Weighted cluster bounds for the t–J model on a two-dimensional net with triangles and two sites per cell at n = 3/4

Spin-½ electrons move on an infinite two-dimensional lattice with sites A and B in each cell, and the operators c are projected so that no site is doubly occupied. Each cell's bonds, with the far end's cell offset in brackets, are of three types:
  α: A–B
  β: A–A(1,0), B–B(1,1)
  γ: B–A(1,0), A–B(1,1)
Each site has five bonds.

  H = Σ_bonds [−t T_ij + J(S_i·S_j − (1/4) n_i n_j)],

with T_ij = Σ_σ (c†_iσ c_jσ + h.c.), n_i = n_i↑ + n_i↓ and S_i the spin at i. Here t = −1 and J = 1. There are n = 3/4 electrons per site, or 3/2 per cell, and e is the ground-state energy per site. How well do clusters of 2 to 10 sites bound e from below?

Bounds are rounded outwards (lower ones down, upper ones up), and a tiny safety margin can shift even round values. Unless stated otherwise, gaps and percentages come from the printed numbers.

Single bonds. First write H as a sum of two-site operators h.
  α, 1 per cell: h = T_12 + S_1·S_2 − 0.25 n_1 n_2. With N = 0 to 2 electrons the lowest levels are 0, −1 and −1.
  β, 2 per cell: the same h as α.
  γ, 2 per cell: the same h as α.
The minima add, so e ≥ [−1 + 2 × (−1) + 2 × (−1)]/2 = −2.5000.

Upper bounds come from trial states. Uncorrelated sites, filled at random, have energy −45/128. A Fermi sea with one fixed spin direction on each site in a doubled cell (a net spin of 0.12 per site, densities that differ by up to 0.44 on equivalent sites) gives e ≤ −1.0020. Separate strips holding 13/15 of the bonds, in matrix-product states of bond dimension 120, give e ≤ −1.1924. A gap is the distance from a lower bound to −1.1924, relative to the energy −45/128 + 1.1924 ≈ 0.8408 gained over the uncorrelated sites.

Anderson's clusters. Averaging a ground state over the lattice's symmetries keeps its energy and gives equivalent terms equal means. All sites are equivalent. So if a cluster operator h has the same total coefficient, for each type of term, as one cell of H − μ Σ n_i, then 2e − 1.5μ = ⟨h⟩, which is at least the lowest level λ of h over all sectors of particle number and Sᶻ. Each bound has its own best μ, and a cluster's means refer to a mixture of the lowest states of h with the right density. The table gives the lower bound on e when each total is shared equally, and when the shares are optimized. Sites are named by position, so B10 is site B of cell (1,0).
row | sites | shape | bonds | largest sector | equal weights | optimized | gap | seconds
(a) | A00 B00 A10 | triangle | 1α 1β 1γ | 6 | −1.8107 | −1.7501 | 66% | <0.1
(b) | A00 B00 A10 B11 | two triangles | 1α 2β 2γ | 12 | −1.6161 | −1.6161 | 50% | <0.1
(c) | A00 B00 A10 B11 A21 | two triangles, one dangling site | 1α 2β 3γ | 30 | −1.6938 | −1.5832 | 46% | 0.2
(d) | A00 A11 B11 A21 B22 | two triangles, one dangling site | 1α 2β 3γ | 30 | −1.6773 | −1.5808 | 46% | 0.2
(e) | A00 B00 A10 B11 A21 B21 | two triangles, two 5-rings | 2α 2β 4γ | 90 | −1.7698 | −1.5621 | 44% | 0.2
(f) | A00 B00 A10 B10 A20 B21 | three triangles | 2α 3β 3γ | 90 | −1.5746 | −1.4894 | 35% | 0.3
(g) | A00 B00 A10 B10 B11 A21 B21 | three triangles, two 5-rings | 3α 3β 4γ | 210 | −1.6669 | −1.5342 | 41% | 0.7
(h) | A00 B00 B01 A11 B11 A21 B22 | three triangles, one dangling site | 2α 3β 4γ | 210 | −1.6145 | −1.4878 | 35% | 0.9
(i) | A00 B00 A10 B10 A11 B11 A21 B21 | four triangles, two 5-rings | 4α 4β 4γ | 560 | −1.6093 | −1.5262 | 40% | 0.9
(j) | A00 B00 A01 B01 A11 B11 A21 B22 | four triangles | 3α 4β 4γ | 560 | −1.5555 | −1.4719 | 33% | 0.9
(k) | A00 B00 A10 B10 B11 A20 A21 B21 A31 | five triangles, two 5-rings | 3α 5β 6γ | 1680 | −1.5426 | −1.4597 | 32% | 5
(l) | A00 A10 B10 A11 B11 A21 B21 A31 B32 | four triangles, 5-ring | 3α 5β 5γ | 1680 | −1.5817 | −1.4651 | 32% | 5
(m) | A00 B00 A10 B10 A11 B11 A21 B21 A31 B32 | six triangles, two 5-rings | 4α 6β 6γ | 4200 | −1.5055 | −1.4455 | 30% | 9
With equal weights (c), (d), (e), (g), (h), (i) and (l) each lose to some smaller cluster. Optimized, (f) with 6 sites beats every equal-weight row. At equal size, optimized (h) beats (g) and (j) beats (i) despite having fewer bonds.

Number the sites as listed, from 1. Row (a) has bonds α 12, β 13, γ 23. Its optimized weights, at μ = 1, round to
  h = T_12 + 2 T_13 + 2 T_23 + S_1·S_2 + 2 S_1·S_3 + 2 S_2·S_3 − 0.25 n_1 n_2 − 0.5 n_1 n_3 − 0.5 n_2 n_3 − 2 n_3.
With 0, 1, 2, … electrons the lowest levels are about 0.00, −3.70, −5.000, −5.000. The proved minimum gives e ≥ [−5.0001 + 1 × 1.5]/2 ≥ −1.7501.

Row (d) has bonds α 23, β 24 35, γ 13 25 34. Its optimized weights, at μ = 0.08, round to
  h = T_23 + 1.04 T_24 + 0.96 T_35 + 0.18 T_13 + 0.88 T_25 + 0.94 T_34 + S_2·S_3 + 0.99 S_2·S_4 + 1.01 S_3·S_5 − 0.01 S_1·S_3 + 0.91 S_2·S_5 + 1.1 S_3·S_4 − 0.25 n_2 n_3 − 0.43 n_2 n_4 − 0.07 n_3 n_5 + 0.42 n_1 n_3 − 0.45 n_2 n_5 − 0.47 n_3 n_4 − 0.43 n_1 + 0.3 n_2 − 0.46 n_3 + 0.39 n_4 + 0.04 n_5.
The levels are about 0.00, −1.54, −3.09, −3.280, −3.285, −3.17. The proved minimum gives e ≥ [−3.2849 + 0.08 × 1.5]/2 ≥ −1.5825. A separate certificate, not shown, has less rounded coefficients, and its own minimum over all particle numbers gives −1.5808.

Row (e) has bonds α 12 56, β 13 24, γ 14 23 36 45. Its optimized weights, at μ = 0.23, round to
  h = 0.92 T_12 + 0.08 T_56 + 2(T_13 + T_24)/2 + 1.7(T_14 + T_23)/2 + 0.3(T_36 + T_45)/2 + 1.13 S_1·S_2 − 0.13 S_5·S_6 + 2(S_1·S_3 + S_2·S_4)/2 + 1.76(S_1·S_4 + S_2·S_3)/2 + 0.24(S_3·S_6 + S_4·S_5)/2 − 0.5 n_1 n_2 + 0.25 n_5 n_6 − 0.5(n_1 n_3 + n_2 n_4)/2 − 0.68(n_1 n_4 + n_2 n_3)/2 + 0.18(n_3 n_6 + n_4 n_5)/2 + 0.48(n_1 + n_2)/2 − 0.12(n_3 + n_4)/2 − 0.82(n_5 + n_6)/2.
The levels are about 0.00, −1.41, −2.90, −3.37, −3.469, −3.470, −3.36. The proved minimum gives e ≥ [−3.4703 + 0.23 × 1.5]/2 ≥ −1.5627. A separate certificate with less rounded coefficients gives −1.5621.

Row (j) has bonds α 12 34 56, β 26 35 57 68, γ 16 45 58 67. In its certificate, at μ = 0.32, h is the sum over rows of the coefficient times the average of the operators.
operators | equal share | mean at equal shares (uncertified) | optimized coefficient, rounded
T_ij on α bonds, total 1:
  T_12, T_34 | 2/3 | −0.72 | 0.32
  T_56 | 1/3 | −0.06 | 0.68
T_ij on β bonds, total 2:
  T_26, T_35 | 1/2 | −0.44 | 0.82
  T_57, T_68 | 1/2 | −0.16 | 1.18
T_ij on γ bonds, total 2:
  T_16, T_45 | 1/2 | −0.44 | 0.82
  T_58, T_67 | 1/2 | −0.16 | 1.18
S_i·S_j on α bonds, total 1:
  S_1·S_2, S_3·S_4 | 2/3 | 0.07 | 0.37
  S_5·S_6 | 1/3 | 0.09 | 0.63
n_i n_j on α bonds, total −0.25:
  n_1 n_2, n_3 n_4 | 2/3 | 0.28 | −0.72
  n_5 n_6 | 1/3 | 0.64 | 0.47
S_i·S_j on β bonds, total 2:
  S_2·S_6, S_3·S_5 | 1/2 | −0.06 | 0.93
  S_5·S_7, S_6·S_8 | 1/2 | −0.34 | 1.07
n_i n_j on β bonds, total −0.5:
  n_2 n_6, n_3 n_5 | 1/2 | 0.44 | 0.02
  n_5 n_7, n_6 n_8 | 1/2 | 0.73 | −0.52
S_i·S_j on γ bonds, total 2:
  S_1·S_6, S_4·S_5 | 1/2 | −0.06 | 0.93
  S_5·S_8, S_6·S_7 | 1/2 | −0.34 | 1.07
n_i n_j on γ bonds, total −0.5:
  n_1 n_6, n_4 n_5 | 1/2 | 0.44 | 0.02
  n_5 n_8, n_6 n_7 | 1/2 | 0.73 | −0.52
n_i, total −0.64:
  n_1, n_4 | 1/4 | 0.64 | 0.37
  n_2, n_3 | 1/4 | 0.64 | 0.37
  n_5, n_6 | 1/4 | 0.80 | −1.44
  n_7, n_8 | 1/4 | 0.92 | 0.06
The levels are about 0.00, −1.58, −2.80, −3.24, −3.432, −3.427, −3.428, −3.422, −3.18. The proved minimum gives e ≥ [−3.4320 + 0.32 × 1.5]/2 = −1.4760. A separate certificate with less rounded coefficients gives −1.4719. Equal weights let ⟨T_56⟩ exceed ⟨T_12⟩ by 0.66, and the optimum brings both to about −0.25.

Reweighting (j) gains 0.0836, or 23% of its gap at equal weights. By the unrounded bounds of separate runs, reweighting only S_i·S_j gives 48% of that gain, only T_ij gives 25%, only n_i n_j gives 19% and only n_i gives 19%. Reweighting all but S_i·S_j gives 86%, all but T_ij gives 85%, all but n_i n_j gives 91% and all but n_i gives 88%.

The gap 0.2795 of (j) splits among the terms of H by the difference of their uncertified means:
term | coefficient per site | mean in the bound | in the best trial state | part of the gap
T_ij on α bonds | 0.5 | −0.24776 | −0.32322 | −0.0377
T_ij on β bonds | 1 | −0.35722 | −0.20566 | 0.1516
T_ij on γ bonds | 1 | −0.35720 | −0.24594 | 0.1113
S_i·S_j on α bonds | 0.5 | 0.01009 | −0.05561 | −0.0329
S_i·S_j on β bonds | 1 | −0.15432 | −0.11486 | 0.0395
S_i·S_j on γ bonds | 1 | −0.15421 | −0.10148 | 0.0527
Three smaller terms, not listed, make up −0.0050.

Result: −1.4455 ≤ e ≤ −1.1924, a gap of 30%. The lower bound comes from row (m), by a separate certificate that is not shown. The best mean-field energy found, −1.0020, is too high by 0.1904 to 0.4435.